How much do the electrons of Ac⁶¹⁺ repel?

Ac⁶¹⁺ (nickel-like actinium) has 28 electrons and a fixed nucleus, with H = Σᵢ(−½∇ᵢ² − 89/rᵢ) + W (continuum, nonrelativistic, atomic units), where W sums 1/rᵢⱼ over 378 pairs. Bound ⟨W⟩ and ⟨Σ1/rᵢ⟩ in an exact ground state, of energy E.

Bounds are rounded outwards (lower ones down, upper ones up). The gap and percentages come from the printed numbers.

The Hartree–Fock determinant [Ar] 3d¹⁰ ¹S gives E ≤ −20590. So for any number t, a lower bound L on H + tW gives, in the ground state, t⟨W⟩ ≥ L − E ≥ L + 20590. Smearing the 28 electrons to Gaussians of width s lowers their repulsion, and their difference from a screening charge (charges q shaped like exp(−r²/a²)) has a positive Coulomb energy. Dropping that square gives Onsager's inequality W ≥ Σᵢu(rᵢ) − D, with u(r) = maxₛ[Σq erf(r/√(a² + s²))/r − 1/(√(2π)s)] and D = ΣΣqq′/√(π(a² + a′²)). That leaves independent electrons, whose lowest levels we add up. At t = 0, (q, a) = (1.6, 0.016), (4.9, 0.043), (10, 0.1), (11.5, 0.16) gives D ≤ 3094.96 (the unrounded sum of self-energies near 63.8, 223, 399, 330 and cross terms near 193, 178, 129, 508, 384, 688). At a few radii, with one term for each Gaussian and the smeared electron's self-energy last, adding the terms as rounded:

r | best s | u(r) | screened charge 89 − ru
0.01 | 0.012 | 83 + 122 + 112 + 81 − 33 = 365 | 85.4
0.02 | 0.014 | 65 + 115 + 110 + 80 − 28 = 342 | 82.2
0.05 | 0.023 | 31.6 + 83.6 + 101.8 + 77.8 − 17.3 = 277.5 | 75.1
0.1 | 0.038 | 16.0 + 48.3 + 81.4 + 70.2 − 10.5 = 205.4 | 68.5
0.2 | 0.071 | 8.0 + 24.5 + 48.9 + 51.4 − 5.6 = 127.2 | 63.6
0.5 | 0.22 | 3.20 + 9.78 + 19.93 + 22.79 − 1.81 = 53.89 | 62.1

Lower bounds on the filled levels of −½∇² − 89/r + u are 1s² −3612.08, 2s² −738.66, 2p⁶ −720.82, 3s² −278.34, 3p⁶ −269.90, 3d¹⁰ −254.21, so E ≥ −17744.58 − 3094.96 ≥ −20840. That gap, 250 or 1.2% of the upper bound's size, gets divided by t, so t can't be small, while a large t distorts the atom.

The ground state's kinetic energy is |E| (virial theorem), so rescaling it gives the sharper 2|E| − t⟨W⟩ ≤ 2√(|E||L|). As |E| − √(|E||L|) grows with |E| here, 20590 may stand for |E|. The table shows both versions.

t | L | ⟨W⟩, plain | ⟨W⟩, rescaled
−1 | −23763 | ≤ 3173 | ≤ 3060
−0.95 | −23609 | ≤ 3178 | ≤ 3070
−0.7 | −22849 | ≤ 3228 | ≤ 3144
−0.5 | −22257 | ≤ 3334 | ≤ 3270
−0.2 | −21396 | ≤ 4030 | ≤ 3992
0.2 | −20299 | ≥ 1455 | ≥ 1460
0.5 | −19515 | ≥ 2150 | ≥ 2178
0.7 | −19012 | ≥ 2254 | ≥ 2299
1 | −18286 | ≥ 2304 | ≥ 2372
1.5 | −17157 | ≥ 2288 | ≥ 2392
2 | −16137 | ≥ 2226 | ≥ 2361

At t = −1, the repulsion is gone, and L = −89²(2/2 + 8/8 + 18/18). Hence ⟨W⟩ ≤ 2(20590 − √(20590 × 23763))/(−1) ≤ 3060.

At t = 1.5, with u and D multiplied by 2.5, (q, a) = (1.7, 0.017), (5.4, 0.049), (7.8, 0.12), (13, 0.22) gives 2.5D ≤ 6062.09 (the unrounded sum of self-energies near 170, 594, 506, 766 and cross terms near 499, 309, 283, 917, 879, 1141) and, per electron, the lower bounds 1s² −3217.61, 2s² −455.12, 2p⁶ −419.46, 3s² −94.56, 3p⁶ −81.03, 3d¹⁰ −55.73, so H + tW ≥ −11094.82 − 6062.09 ≥ −17157. Hence ⟨W⟩ ≥ 2(20590 − √(20590 × 17157))/1.5 ≥ 2392.

So 2392 ≤ ⟨W⟩ ≤ 3060, around the determinant's 2962. The width is 23% of that value and 2.7 times the energy gap, and rescaling removed 23% of the plain interval. The virial theorem also gives 89⟨Σ1/rᵢ⟩ = ⟨W⟩ + 2|E|, so ⟨Σ1/rᵢ⟩ is between (2392 + 41180)/89 ≥ 489.5 and (3060 + 41680)/89 ≤ 502.7. The determinant has 2 × 88.46 + 2 × 21.02 + 6 × 21.04 + 2 × 8.48 + 6 × 8.42 + 10 × 8.34 ≈ 496.1, subshell by subshell. The ratio of repulsion to nuclear attraction, ⟨W⟩/(⟨W⟩ + 2|E|), lies between 0.054 and 0.070.